O(2) quantum rotors on the rectangular lattice

Each site of the infinite rectangular lattice has a unit vector n with 2 components, whose squared angular momentum L² has levels l². A site has 2 horizontal bonds and 2 vertical bonds.
H = ½ Σ L_i² − 0.1 Σ_horizontal n_i·n_j − 0.05 Σ_vertical n_i·n_j.
Bound the ground-state energy per site, e.

Bounds are rounded outwards (lower ones down, upper ones up). Gaps come from the printed bounds.

Write the coupling as −0.15n·γn, where the matrix γ has 1/3 on horizontal bonds and 1/6 on vertical bonds. Then −1 ≤ γ ≤ 1, and dropping L² gives e ≥ −0.15. Next give each bond the share |γ_ij| of its ends' kinetic energy. Its ground state is rotation invariant, and there it is |γ_ij| times the pendulum L² − 0.3 cos θ, with cos θ = n_i·n_j, which is tridiagonal on the zonal harmonics C_l, since cos θ C_l = ½(C_(l+1) + C_|l−1|). Its off-diagonal entries are negative, so putting any positive numbers in place of the C_l bounds it by the least ratio of a row's value to its C_l. Successive ratios C_l/C_(l−1) = 0.145, 0.0386, 1, 1, … give at least −0.04353. The shares add up to ½ per site, so e ≥ −0.0218.

Completing a square gives L_i² ≥ div F_i − F_i² for any tangent field F_i. For a matrix B = b(γ), let F_i be the part of (Bn)_i tangent to the sphere, and s = n_i·(Bn)_i. Then L_i² ≥ B_ii − s + s² − (Bn)_i², and s² − s ≥ −1/4. What is left of H is a quadratic form in unit vectors, which its extreme eigenvalue bounds, so
e ≥ ½ tr b − 1/8 − ½ max(b² + 0.3γ),
with the trace taken per site and the maximum over −1 ≤ γ ≤ 1. Closed walks, with steps u = 1/3 and v = 1/6, give tr γ² = 2u² + 2v² = 5/18, tr γ⁴ = 6u⁴ + 24u²v² + 6v⁴ = 11/72 and tr γ⁶ = 20u⁶ + 180u⁴v² + 180u²v⁴ + 20v⁶ ≈ 0.105, while tr γ = tr γ³ = tr γ⁵ = 0.
b = 0.602 − 0.249γ has tr b = 0.602 and b² + 0.3γ = 0.362404 + 0.000204γ + 0.062001γ² ≤ 0.4247, so e ≥ −0.0364.
b = 0.605 − 0.265γ − 0.077γ² has tr b ≈ 0.58361 and b² + 0.3γ = 0.366025 − 0.02065γ − 0.022945γ² + 0.04081γ³ + 0.005929γ⁴ ≤ 0.3692, so e ≥ −0.0178.
b = 0.594 − 0.253γ − 0.075γ² − 0.036γ³ has tr b ≈ 0.57317 and b² + 0.3γ = 0.352836 − 0.000564γ − 0.025091γ² − 0.004818γ³ + 0.023841γ⁴ + 0.0054γ⁵ + 0.001296γ⁶ ≤ 0.3529, so e ≥ −0.0149.
The spherical model's b = √(0.3301 − 0.3γ) has tr b ≥ 0.55444 by Gauss quadrature, so e ≥ −0.0129.

From above, independent rotors with |ψ|² = exp(κ cos θ) have ⟨cos θ⟩ = m(κ) = I₁(κ)/I₀(κ) and energy (1/8)κm − 0.15m². No κ that was tried goes below 0. Let h = 0.3γn. The Jastrow state |ψ|² = exp(½β Σ n·h) has, by parts, the energy ((1/8)β − ½)⟨n·h⟩. Take β = 1.9. Given the neighbours, n·h has the mean |h|m(β|h|). As m(x)/x falls, |h| ≤ 0.3, and ⟨h²⟩ ≥ 0.025 by Griffiths' inequality, ⟨n·h⟩ ≥ (1/12)m(0.57) ≥ 0.02283, and e ≤ −0.0059. If |ψ|² is the distribution of the directions of correlated Gaussian vectors, the bound is only −0.0038.

The table collects the lower bounds, by the degree of b. Gaps to −0.0059 are relative to the best trial state's |e|, 0.0059.
method | e ≥ | gap | seconds
single bonds | −0.0218 | 269% | –
degree 1 | −0.0364 | 517% | 0.006
degree 2 | −0.0178 | 202% | 0.007
degree 3 | −0.0149 | 153% | 0.01
degree 5 | −0.0132 | 124% | 0.01
degree 8 | −0.0129 | 119% | 0.03
square root | −0.0129 | 119% | 0.1
So −0.0129 ≤ e ≤ −0.0059. Second-order perturbation theory gives −(0.01 + 0.0025)/2 ≈ −0.0063, which isn't excluded. Spin waves give −0.15 + 1/2 × 0.522 ≈ 0.11, above a trial state.
The structure factor S(k) averages to n² = 1 over the zone. For k ≠ 0, reflection positivity caps each component's susceptibility at 1/ε, with ε = 0.3(1 − γ(k)), and its double commutator with H is 1/2. So S(k) ≤ ½√(2/ε), whose average is at most ½√2 × 2.4. That is 1.70, which doesn't prove long-range order.

With N components, the coupling scaled as N(N − 1), and the better lower bound's gap relative to the size of the upper bound:
N | factor | e ≥ (bonds) | e ≥ (square root) | e ≤ | state | gap
3 | 3 | −0.0650 | −0.0286 | −0.0178 | Jastrow | 61%
5 | 10 | −0.2131 | −0.0789 | −0.0590 | Jastrow | 34%
9 | 36 | −0.762 | −0.256 | −0.210 | Jastrow | 22%
16 | 120 | −2.540 | −0.806 | −0.708 | Gaussian | 14%
32 | 496 | −10.422 | −3.221 | −3.022 | Gaussian | 6.6%